Temple and Lehmann bounds for the Deutsch potential in the s wave

In the continuum in three dimensions, H = −½∇² + V(r) in atomic units, with V(r) = −(1 − e^(−2r))/r. Bound the lowest level E with ℓ = 0, using N-term polynomials in r times r e^(−0.7r) or in r² times r e^(−0.15r²) as reduced radial functions. Errors are relative to the binding energy.

Bounds are rounded outwards (lower ones down, upper ones up), and Temple's parameter ρ is rounded down. Errors and the gap come from the printed numbers.

Temple's bound, E ≥ ⟨H⟩ − σ²/(ρ − ⟨H⟩) with σ² = ⟨H²⟩ − ⟨H⟩², follows from (H − E)(H − ρ) ≥ 0. It needs a ρ above ⟨H⟩ and no higher than the rest of this sector's spectrum. Interval arithmetic shows V ≥ −0.0012 − 0.995/r. That Coulomb potential, a constant plus ½[−b/r] with b = 1.99, adds ½[−b²/(2n + 2)²] to that constant for n nodes. It therefore has its second level at −0.0012 + ½[−(1.99/4)²] ≈ −0.1250, so take ρ = −0.13. For reference, node counting gives −0.344280823 < E < −0.344280821. The tables give the N-term Ritz upper bound, that state's variance and Temple bound, and Lehmann's lower bound. Brackets give errors from the middle of the node count's interval.

For u = r e^(−0.7r), Hu/u = −0.3/r − 0.245 + e^(−2r)/r. ⟨1/r⟩ = 0.7 and ⟨e^(−2r)/r⟩ = 343/2890 ≈ 0.118685, so ⟨H⟩ ≈ −0.336315. The square is 0.09/r² + 0.147/r + 0.060025 − 0.6e^(−2r)/r² − 0.49e^(−2r)/r + e^(−4r)/r², so ⟨H²⟩ ≈ 0.0882000 + 0.1029000 + 0.0600250 − 0.2421176 − 0.0581557 + 0.2540741 ≈ 0.204926 and σ² ≈ 0.091818. Temple subtracts 0.091818/0.20631 ≈ 0.4450.
With u normalized and ru added, the matrices of 1, H and H² are S ≈ [[1, 2.14286], [2.14286, 6.12245]], H ≈ [[−0.336315, −0.755185], [−0.755185, −1.58126]] and G ≈ [[0.204926, 0.106806], [0.106806, 0.823223]]. From the unrounded entries, Ritz's equation is λ² + 0.263828λ − 0.0251565 ≈ 0. Lehmann's bound, the best Temple bound in the span, is the root below ρ of det(G − ρH − λ(H − ρS)), here λ² − 3.77384λ − 1.52755 ≈ 0.
N | Ritz | its σ² | its Temple bound | Lehmann
1 | −0.3363 (2.3%) | 0.0918 | −0.782 (127%) | −0.782 (127%)
2 | −0.3382 (1.8%) | 0.0572 | −0.613 (78%) | −0.369 (7.2%)
3 | −0.3424 (0.55%) | 0.0198 | −0.436 (27%) | −0.359 (4.3%)
4 | −0.34382 (0.13%) | 0.00560 | −0.371 (7.8%) | −0.3477 (0.99%)
6 | −0.344258 (0.0066%) | 0.000243 | −0.3454 (0.33%) | −0.34441 (0.038%)
8 | −0.34428018 (0.00019%) | 4.34×10⁻⁶ | −0.344301 (0.0059%) | −0.344299 (0.0053%)
At N = 8 (40 ms), the Ritz state's innermost 1% of probability carries 68% of σ², and its outermost 1% carries 4%. The node count's ρ = −0.105 would take Lehmann's bound to −0.344297 (0.0047%).

For u = r e^(−0.15r²), Hu/u = −1/r + 0.45 − 0.045r² + e^(−2r)/r. ⟨1/r⟩ = √30/(5√π) ≈ 0.618039, ⟨r²⟩ = 5 and ⟨e^(−2r)/r⟩ ≈ 0.0673140, so ⟨H⟩ ≈ −0.325725. The square is 1/r² − 0.9/r + 0.2025 + 0.09r − 0.0405r² + 0.002025r⁴ − 2e^(−2r)/r² + 0.9e^(−2r)/r − 0.09r e^(−2r) + e^(−4r)/r², so ⟨H²⟩ ≈ 0.600000 − 0.556235 + 0.202500 + 0.185412 − 0.202500 + 0.084375 − 0.330435 + 0.060583 − 0.004900 + 0.089562 ≈ 0.128362 and σ² ≈ 0.02227. Temple subtracts 0.02227/0.1957 ≈ 0.1138.
Adding r²u gives S ≈ [[1, 5], [5, 41.6667]], H ≈ [[−0.325725, −1.63069], [−1.63069, −6.74109]] and G ≈ [[0.128362, 0.636029], [0.636029, 4.13454]]. From the unrounded entries, Ritz's equation is λ² + 0.240363λ − 0.0278046 ≈ 0. Lehmann's is λ² + 0.113972λ − 0.142987 ≈ 0.
N | Ritz | its σ² | its Temple bound | Lehmann
1 | −0.325 (5.6%) | 0.0223 | −0.440 (28%) | −0.440 (28%)
2 | −0.325 (5.6%) | 0.0223 | −0.440 (28%) | −0.440 (28%)
3 | −0.3403 (1.2%) | 0.0103 | −0.390 (13%) | −0.383 (11%)
4 | −0.3407 (1.0%) | 0.00945 | −0.386 (12%) | −0.381 (11%)
6 | −0.3431 (0.34%) | 0.00499 | −0.367 (6.6%) | −0.364 (5.7%)
8 | −0.34378 (0.15%) | 0.00298 | −0.358 (4.0%) | −0.357 (3.7%)
At N = 8 (1.5 s), the Ritz state's innermost 1% of probability carries 41% of σ², and its outermost 1% carries 4%.

With ρ = −0.13, the tables give at best −0.344299 ≤ E ≤ −0.34428018, a gap of 0.0055%.